Ground state of a quantum graph with two independent loops and seven Dirichlet ends

The wires are AB, BC, BD, BE, EF, EH, FG, FL, GI, HM, IJ, IK, JL, KM, GO, HO, IO, JO, KO, LO, MO of length 1. On each, the Hamiltonian is −d²/dx². At an end marked O, ψ = 0. At the vertices A to M, ψ is continuous and its outgoing slopes add up to zero. Bound the lowest level λ₁.

Bounds are rounded outwards (lower ones down, upper ones up), and the tabulated energies are rounded up. Gaps come from the printed bounds.

The total length is 21, and cutting AB, BC, BD or BE would isolate a part from O, so rearrangement onto an interval with one free end gives λ₁ ≥ π²/1764 ≥ 0.00559.

The torsion function w solves −w″ = 1. Its vertex values, named after the vertices, obey Σ(own − neighbour's)/ℓ = Σℓ/2, summed over a vertex's wires, of lengths ℓ:

2A − 2B = 1
−A + 4B − C − D − E = 2
−2B + 2C = 1
−2B + 2D = 1
−2B + 6E − 2F − 2H = 3
−2E + 6F − 2G − 2L = 3
−2F + 6G − 2I = 3
−2E + 6H − 2M = 3
−G + 4I − J − K = 2
−2I + 6J − 2L = 3
−2I + 6K − 2M = 3
−2F − 2J + 6L = 3
−2H − 2K + 6M = 3

So (A, B, C, D, E, F, G, H, I, J, K, L, M) = (3943, 3754, 3943, 3943, 2431, 1682, 1029, 1290, 838, 808, 759, 1019, 872)/378.

wire | ℓ | w, with x from the first end | maximum | ∫w | ∫w²
AB | 1 | 3943/378 − x²/2 | 10.431 at A | 10.265 | 105.38
BC | 1 | 1877/189 + x − x²/2 | 10.431 at C | 10.265 | 105.38
BD | 1 | 1877/189 + x − x²/2 | 10.431 at D | 10.265 | 105.38
BE | 1 | 1877/189 − 3x − x²/2 | 9.931 at B | 8.265 | 69.33
EF | 1 | 2431/378 − 40x/27 − x²/2 | 6.431 at E | 116/21 | 30.84
EH | 1 | 2431/378 − 68x/27 − x²/2 | 6.431 at E | 5.005 | 25.81
FG | 1 | 841/189 − 232x/189 − x²/2 | 4.450 at F | 3.669 | 13.71
FL | 1 | 841/189 − 79x/63 − x²/2 | 4.450 at F | 3.656 | 13.62
GI | 1 | 49/18 − x/189 − x²/2 | 49/18 at G | 2.553 | 6.54
HM | 1 | 215/63 − 229x/378 − x²/2 | 3.413 at H | 2.943 | 8.77
IJ | 1 | 419/189 + 53x/126 − x²/2 | 2.305 at x = 53/126 | 2.261 | 5.11
IK | 1 | 419/189 + 55x/189 − x²/2 | 2.259 at x = 55/189 | 2.196 | 4.83
JL | 1 | 404/189 + 200x/189 − x²/2 | 2.696 at L | 5/2 | 6.28
KM | 1 | 253/126 + 151x/189 − x²/2 | 2.327 at x = 151/189 | 2.241 | 5.03
GO | 1 | 49/18 − 20x/9 − x²/2 | 49/18 at G | 13/9 | 2.71
HO | 1 | 215/63 − 367x/126 − x²/2 | 3.413 at H | 1.790 | 4.17
IO | 1 | 419/189 − 649x/378 − x²/2 | 2.217 at I | 1.192 | 1.83
JO | 1 | 404/189 − 619x/378 − x²/2 | 2.138 at J | 1.152 | 1.71
KO | 1 | 253/126 − 95x/63 − x²/2 | 2.008 at K | 1.087 | 1.52
LO | 1 | 1019/378 − 415x/189 − x²/2 | 2.696 at L | 1.431 | 2.66
MO | 1 | 436/189 − 683x/378 − x²/2 | 2.307 at M | 1.237 | 1.97

For a positive function, the least value of −w″/w is a lower bound (Barta), so λ₁ ≥ 1/max w ≥ 0.09586. As a trial state, w gives λ₁ ≤ ∫w/∫w² ≈ 80.94/522.6, at most 0.1549.

Grounding one more vertex (ψ = 0 there) gives a lowest level of at most λ₂. The new torsion function peaks at 3.646 for A, 2.364 for B, 3.646 for C, 3.646 for D, 4 for E, 7.661 for F, 200/21 for G, 8.209 for H, 9.967 for I, 10.06 for J, 91/9 for K, 9.552 for L and 9.755 for M. With B grounded it has A = 1/2, C = 1/2, D = 1/2, E = 6457/3518, F = 8315/3518, G = 6657/3518, H = 5779/3518, I = 6379/3518, J = 3035/1759, K = 5753/3518, L = 3277/1759, M = 5603/3518 and peaks on FG, so Barta gives λ₂ ≥ 0.423.

The energy of w is 80.94/522.6 ≈ 0.1549, and its variance is 21/522.6 − 0.1549² ≈ 0.0162. Temple's bound is 0.1549 − 0.0162/(0.423 − 0.1549), so λ₁ ≥ 0.0944, no better than Barta's 0.09586. Each further step solves −v″ = w and replaces w by v. The table gives its energy and variance, and Temple's bound both with λ₂ ≥ 0.423 and with λ₂ ≥ 0.605, which an exact count of levels proves.

step | upper | variance | lower, with 0.423 | with 0.605 | smaller gap/upper | time so far
1 | 0.15489 | 0.0162 | 0.0944 | 0.1188 | 23% | <1 ms
2 | 0.13108 | 0.000552 | 0.1291 | 0.1299 | 0.90% | 3 ms
3 | 0.1299811 | 2.49×10⁻⁵ | 0.129896 | 0.129928 | 0.041% | 6 ms
4 | 0.12993132 | 1.14×10⁻⁶ | 0.1299274 | 0.1299289 | 0.0019% | 10 ms